Ranking eight arrangements of Li₂H₂⁶⁺ at R = 1.25 bohr

Two electrons (three for doublets and quartets) move in the continuum around fixed charges Z = 3, 3, 1 and 1. In atomic units Ĥ is the sum of h = −∇²/2 − ΣZ/r for each electron and the Coulomb energies among the electrons and among the centres. With R = 1.25, the shapes are:
(a) Li(1), H(1), Li(2) and H(2) go round a rectangle, whose side Li(1)–H(1) is R and whose side H(1)–Li(2) is 3R/2 (C2h)
(b) Li(1), Li(2), H(1) and H(2) go round a rectangle, whose side Li(1)–Li(2) is R and whose side Li(2)–H(1) is 3R/2 (C2v, in the yz plane)
(c) Li(1), H(1), H(2) and Li(2) go round a rectangle, whose side Li(1)–H(1) is R and whose side H(1)–H(2) is 2R (C2v, in the yz plane)
(d) Li(1), H(1), Li(2) and H(2) go round a rectangle, whose side Li(1)–H(1) is R and whose side H(1)–Li(2) is 2R (C2h)
(e) Li(1), Li(2), H(1) and H(2) go round a rectangle, whose side Li(1)–Li(2) is R and whose side Li(2)–H(1) is 2R (C2v, in the yz plane)
(f) H(1), Li(1), Li(2) and H(2) lie on a line in that order, with spacings R, 2R/3 and R (D∞h)
(g) Li(1), H(1), H(2) and Li(2) lie on a line in that order, with spacings R, 2R/3 and R (D∞h)
(h) Li(1), H(1), Li(2) and H(2) lie on a line in that order, with spacings R, 2R/3 and R (C∞v)
How are their lowest singlets, triplets, doublets and quartets ordered?

Bounds are rounded outwards (lower ones down, upper ones up). Widths come from the printed bounds.

Each shape's own Coulomb energy, and certified bounds on its lowest one-electron levels, are:

shape | centres' energy | lower bounds on the levels of h
(a) | 2·3/1.25 + 2·3/1.875 + 1/2.2535 + 9/2.2535 ≈ 12.438 | 1ag −7.286, 1bu −7.144, 2ag −4.468
(b) | 1/1.25 + 9/1.25 + 2·3/1.875 + 2·3/2.253 ≈ 13.863 | 1a₁ −8.374, 1b₂ −7.266, 2a₁ −4.683
(c) | 2·3/1.25 + 1/2.5 + 9/2.5 + 2·3/2.795 ≈ 10.947 | 1a₁ −6.910, 1b₂ −6.855, 2a₁ −4.045
(d) | 2·3/1.25 + 2·3/2.5 + 1/2.795 + 9/2.795 ≈ 10.778 | 1ag −6.818, 1bu −6.785, 2ag −4.070
(e) | 1/1.25 + 9/1.25 + 2·3/2.5 + 2·3/2.795 ≈ 12.547 | 1a₁ −8.150, 1b₂ −7.053, 2a₁ −4.226
(f) | 9/0.8333 + 2·3/1.25 + 2·3/2.0833 + 1/3.3333 ≈ 18.780 | 1σg −10.191, 1σu −7.574, 1πu −4.775
(g) | 1/0.8333 + 2·3/1.25 + 2·3/2.0833 + 9/3.3333 ≈ 11.580 | 1σg −6.746, 1σu −6.716, 2σg −4.862
(h) | 3/0.8333 + 2·3/1.25 + 1/2.0833 + 9/2.0833 + 3/3.3333 ≈ 14.100 | 1σ −8.001, 2σ −7.094, 3σ −4.731

The electrons' repulsion is positive, so filling those levels gives a lower bound, called bare. Bazley's bound restores part of the repulsion, by the Cauchy–Schwarz inequality 1/r₁₂ ≥ (Q r₁₂ Q)⁻¹ on a set Q of orbital pairs. Correlated Gaussians give the upper bound. If that lies below Bazley's bound ρ on the next level of the same symmetry (or a later one, if several are treated together), their residual, weighted by the inverse kinetic energy, gives a third lower bound (Temple and Lehmann). The lowest singlet has no node and so is totally symmetric, while for other spins the lower bounds are taken over every symmetry and Gaussians are tried in the likeliest. The leading configurations' weights are uncertified. Energies below include the centres' own, unrounded. Each enclosure's width is divided by the difference between the table's highest and lowest upper bounds, and braces group overlapping enclosures.

singlet | lowest found | bare | Bazley | best enclosure | width
(a) | ¹Ag (1ag)² 62% | −2.135 | −1.544 | [−1.5271396, −1.5271011] | 0.0015%
(b) | ¹A₁ (1a₁)² 94% | −2.886 | −1.693 | [−1.6372748, −1.6372595] | 0.00060%
(c) | ¹A₁ (1a₁)² 54% | −2.874 | −2.414 | [−2.4095937, −2.4095726] | 0.00083%
(d) | ¹Ag (1ag)² 52% | −2.859 | −2.459 | [−2.4540861, −2.4540736] | 0.00049%
(e) | ¹A₁ (1a₁)² 94% | −3.754 | −2.556 | [−2.4957693, −2.4957562] | 0.00051%
(f) | ¹Σg⁺ (1σg)² 98% | −1.602 | −0.036 | [0.05594353, 0.05594640] | 0.00011%
(g) | ¹Σg⁺ (1σg)² 52% | −1.912 | −1.565 | [−1.5618584, −1.5618482] | 0.00040%
(h) | ¹Σ⁺ 1σ 2σ 67% | −1.902 | −0.592 | [−0.558793, −0.558032] | 0.030%

So (e) < (d) < (c) < (b) < (g) < (a) < (h) < (f), with (e) the lowest of these by at least 0.0416701. Of 28 comparisons with the upper bounds, the bare bounds settle 13, Bazley's 28 and the best 28. Without the centres' energy the order is (f) < (b) < (e) < (h) < (a) < (c) < (d) < (g).

triplet | lowest found | bare | Bazley | best enclosure | width
(a) | ³Bu 1ag 1bu over 99% | −1.993 | −1.524 | [−1.50925364, −1.50924469] | 0.00020%
(b) | ³B₂ 1a₁ 1b₂ over 99% | −1.778 | −0.978 | [−0.9647656, −0.9647337] | 0.00071%
(c) | ³B₂ 1a₁ 1b₂ over 99% | −2.819 | −2.411 | [−2.4068647, −2.4068380] | 0.00059%
(d) | ³Bu 1ag 1bu over 99% | −2.826 | −2.458 | [−2.4531157, −2.4530881] | 0.00061%
(e) | ³B₂ 1a₁ 1b₂ over 99% | −2.657 | −1.856 | [−1.8338106, −1.8337912] | 0.00043%
(f) | ³Σu⁺ 1σg 1σu over 99% | 1.015 | 2.047 | [2.07100342, 2.07101111] | 0.00017%
(g) | ³Σu⁺ 1σg 1σu over 99% | −1.882 | −1.565 | [−1.5610574, −1.5610361] | 0.00047%
(h) | ³Σ⁺ 1σ 2σ over 99% | −0.995 | −0.474 | [−0.4648332, −0.4647872] | 0.0010%

So (d) < (c) < (e) < (g) < (a) < (b) < (h) < (f), with (d) the lowest of these by at least 0.0462234. Of 28 comparisons with the upper bounds, the bare bounds settle 19, Bazley's 28 and the best 28. Without the centres' energy the order is (f) < (b) < (h) < (e) < (a) < (c) < (d) < (g).

doublet | lowest found | bare | Bazley | best enclosure | width
(c) | ²B₂ | −9.729 | −7.398 | [−7.325, −7.22051] | 4.5%
(e) | ²B₂ | −10.807 | −7.534 | [−7.35882, −7.35182] | 0.30%
(f) | ²Σu⁺ | −9.176 | −5.223 | [−5.03721, −5.03468] | 0.11%
(g) | ²Σu⁺ | −8.628 | −6.500 | [−6.438, −6.3599] | 3.4%

No doublet was sought for (a), (b), (d) or (h). For the others (e) < (c) < (g) < (f), with (e) the lowest of these by at least 0.02682. Of 6 comparisons with the upper bounds, the bare bounds settle 0, Bazley's 5 and the best 6. Without the centres' energy the order is (f) < (e) < (c) < (g).

quartet | lowest found | bare | Bazley | best enclosure | width
(c) | ⁴B₂ | −6.864 | −5.305 | [−5.305, −5.2711] | 0.79%
(e) | ⁴B₂ | −6.883 | −4.893 | [−4.893, −4.8583] | 0.81%
(f) | ⁴Σu⁺ | −3.760 | −1.004 | [−0.981, −0.9629] | 0.42%
(g) | ⁴Σu⁺ | −6.744 | −5.246 | [−5.23211, −5.22520] | 0.16%

No quartet was sought for (a), (b), (d) or (h). For the others (c) < (g) < (e) < (f), with (c) the lowest of these by at least 0.03899. Of 6 comparisons with the upper bounds, the bare bounds settle 3, Bazley's 6 and the best 6. Without the centres' energy the order is (f) < (e) < (g) < (c).